Is there a complete gap above band 1 of a rectangular lattice with plane group pm?

An atom in the infinite continuum has H = −∇² + V with

V = −0.8 cos y − cos x + cos x sin y.

The coordinates are the phases bᵢ·r of the cell's reciprocal basis, so ∇² = ∂x² + 0.5∂y², with energies in units of ħ²b₁²/2m. Reciprocal vectors G = (h, j) have integer entries, and |G|² = h² + 0.5j². Bound Δ = min E₂(k) − max E₁(k), over the whole Brillouin zone of the primitive cell.

Bounds are rounded outwards (lower ones down, upper ones up), and squared distances are rounded up. Percentages and bounds on Δ come from the printed numbers, unless marked “before rounding” or “by slope”.

Term by term V ≥ −(0.8×1 + 1×1 + 1×1) = −2.8, and subdividing the cell proves V ≥ v = −2.29. Treated as separate oscillators (uncertified), the wells give Δ ≈ 1.1.

well at (in units of π) | per primitive cell | V | curvatures κ | quanta √(2κ) | lowest level
(0, 1.71) | 1 | −2.28 | 0.640, 1.78 | 1.13, 1.89 | −0.77

Symmetry and time reversal leave 1/4 of the zone, a quadrilateral with corners Γ = (0, 0), Y = (0, 1/2), X = (1/2, 0) and S = (1/2, 1/2), where |k|² ≤ 3/8. Plane waves up to a cutoff give upper bounds. On the rest H(k) ≥ d(G) = (|G| − |k|max)² − 2.29. If every d exceeds 0.1, subtracting Σ V|G⟩⟨G|V/(d − 0.1) over them (Schur) gives a lower matrix, whose levels below 0.1 are lower bounds at every k. Where a coarse search puts the edges, the two matrices give:

G² up to | waves | least d | E₁ at S | E₂ at Y
2 | 11 | (√3 − 0.612)² − 2.29 ≈ −1.0 | ≤ −0.793, no lower bound | ≤ −0.051, no lower bound
5.5 | 27 | (√6 − 0.612)² − 2.29 ≈ 1.1 | [−0.981, −0.920] | [−0.186, −0.148]
11 | 51 | (√12 − 0.612)² − 2.29 ≈ 5.8 | [−0.933708, −0.933615] | [−0.154820, −0.154748]

With 51 waves, the symmetry points and corners show that Δ ≤ −0.154 + 0.934 = 0.78:

k | levels for V = 0 | E₁ | E₂
Γ | 0, 1/2 (×2) | [−0.954, −0.953] | [−0.104, −0.103]
Y | 1/8 (×2) | [−0.951, −0.950] | [−0.155, −0.154]
X | 1/4 (×2) | [−0.937, −0.935] | [−0.045, −0.044]
S | 3/8 (×4) | [−0.934, −0.933] | [−0.094, −0.092]

In between, use that H(k) − |k|² is affine in k. Cut the domain into six cells and freeze the lowest state of each centre. Its energy is at least E₁ and convex in k, so the corners prove E₁ ≤ −0.893:

corners | top Ritz value there
Γ, Y, (1/4, 1/4) | −0.916, −0.912, −0.918
Γ, (1/4, 0), (1/4, 1/4) | −0.925, −0.935, −0.923
(1/4, 0), X, (1/4, 1/4) | −0.934, −0.901, −0.922
(1/4, 1/4), Y, (1/4, 1/2) | −0.922, −0.922, −0.932
(1/4, 1/4), (1/4, 1/2), S | −0.921, −0.931, −0.898
(1/4, 1/4), X, S | −0.912, −0.897, −0.893

For E₂, cut the domain afresh, and in each cell add to the lower matrix a large multiple of the projector on the centre's lowest state. That has rank one, so the least eigenvalue μ is still at most E₂. For any point c, μ − |k − c|² is concave in k, so its least value at the corners bounds the whole cell. With rounded entries this gives E₂ ≥ −0.173:

corners | μ there | c | squared distance to c | least difference
Γ, (0, 1/4), (1/4, 1/4) | −0.117, −0.135, −0.112 | (0.08, 0.2) | 0.027, 0.008, 0.031 | −0.144
Γ, X, (1/4, 1/4) | −0.108, −0.050, −0.120 | (0.19, 0.04) | 0.037, 0.097, 0.026 | −0.147
(0, 1/4), Y, (1/4, 1/4) | −0.135, −0.169, −0.112 | (0.05, 0.45) | 0.023, 0.004, 0.060 | −0.173
(1/4, 1/4), Y, (1/4, 1/2) | −0.122, −0.159, −0.134 | (0.08, 0.42) | 0.044, 0.010, 0.033 | −0.169
(1/4, 1/4), (1/4, 1/2), S | −0.122, −0.134, −0.097 | (0.3, 0.42) | 0.017, 0.006, 0.044 | −0.141
(1/4, 1/4), X, S | −0.109, −0.075, −0.124 | (0.42, 0.35) | 0.034, 0.068, 0.018 | −0.143

Conversely, E₁ ≥ −0.933708 at S and E₂ ≤ −0.154748 at Y, so Δ ≤ 0.778960. The slack is the distance to that, as a share of its size. Now bisect the worst cell repeatedly, each half keeping its parent's bound if that is better. Here the corner values and distances aren't rounded. For comparison, the last column uses only that √(E + 2.29) has slope at most 1 in k, with at least as many cells.

cells | max E₁ ≤ | min E₂ ≥ | Δ ≥ | slack | time | Δ ≥, by slope
2 + 2 | −0.805 | −0.230 | 0.575 | 26% | 13 ms | −1.053
6 + 6 | −0.893 | −0.172 | 0.721 | 7.4% | 54 ms | −0.223
24 + 24 | −0.9258 | −0.1549 | 0.7709 | 1.0% | 0.2 s | 0.273
100 + 24 | −0.93334 | −0.15486 | 0.77848 | 0.062% | 0.5 s | 0.545
400 + 24 | −0.93361 | −0.15486 | 0.77875 | 0.027% | 1.6 s | 0.678

So 0.77875 ≤ Δ ≤ 0.778960, and the gap is complete. Before rounding, the cutoff's uncertainty in the two levels behind the upper bound makes up 84% of this interval. Discarding the cells whose bounds rule them out puts the minimum within 0.02 of Y, up to symmetry. The oscillator estimate is about 1.4 times the gap.

The same proof at other depths gives:

V scaled by | max E₁ | min E₂ | Δ
0.25 | [0.105, 0.106] | [0.174, 0.175] | [0.068, 0.070]
0.5 | [−0.210, −0.208] | [0.134, 0.135] | [0.342, 0.345]
0.75 | [−0.559, −0.556] | [0.020, 0.021] | [0.576, 0.580]
1 | [−0.933708, −0.93361] | [−0.15486, −0.154748] | [0.77875, 0.778960]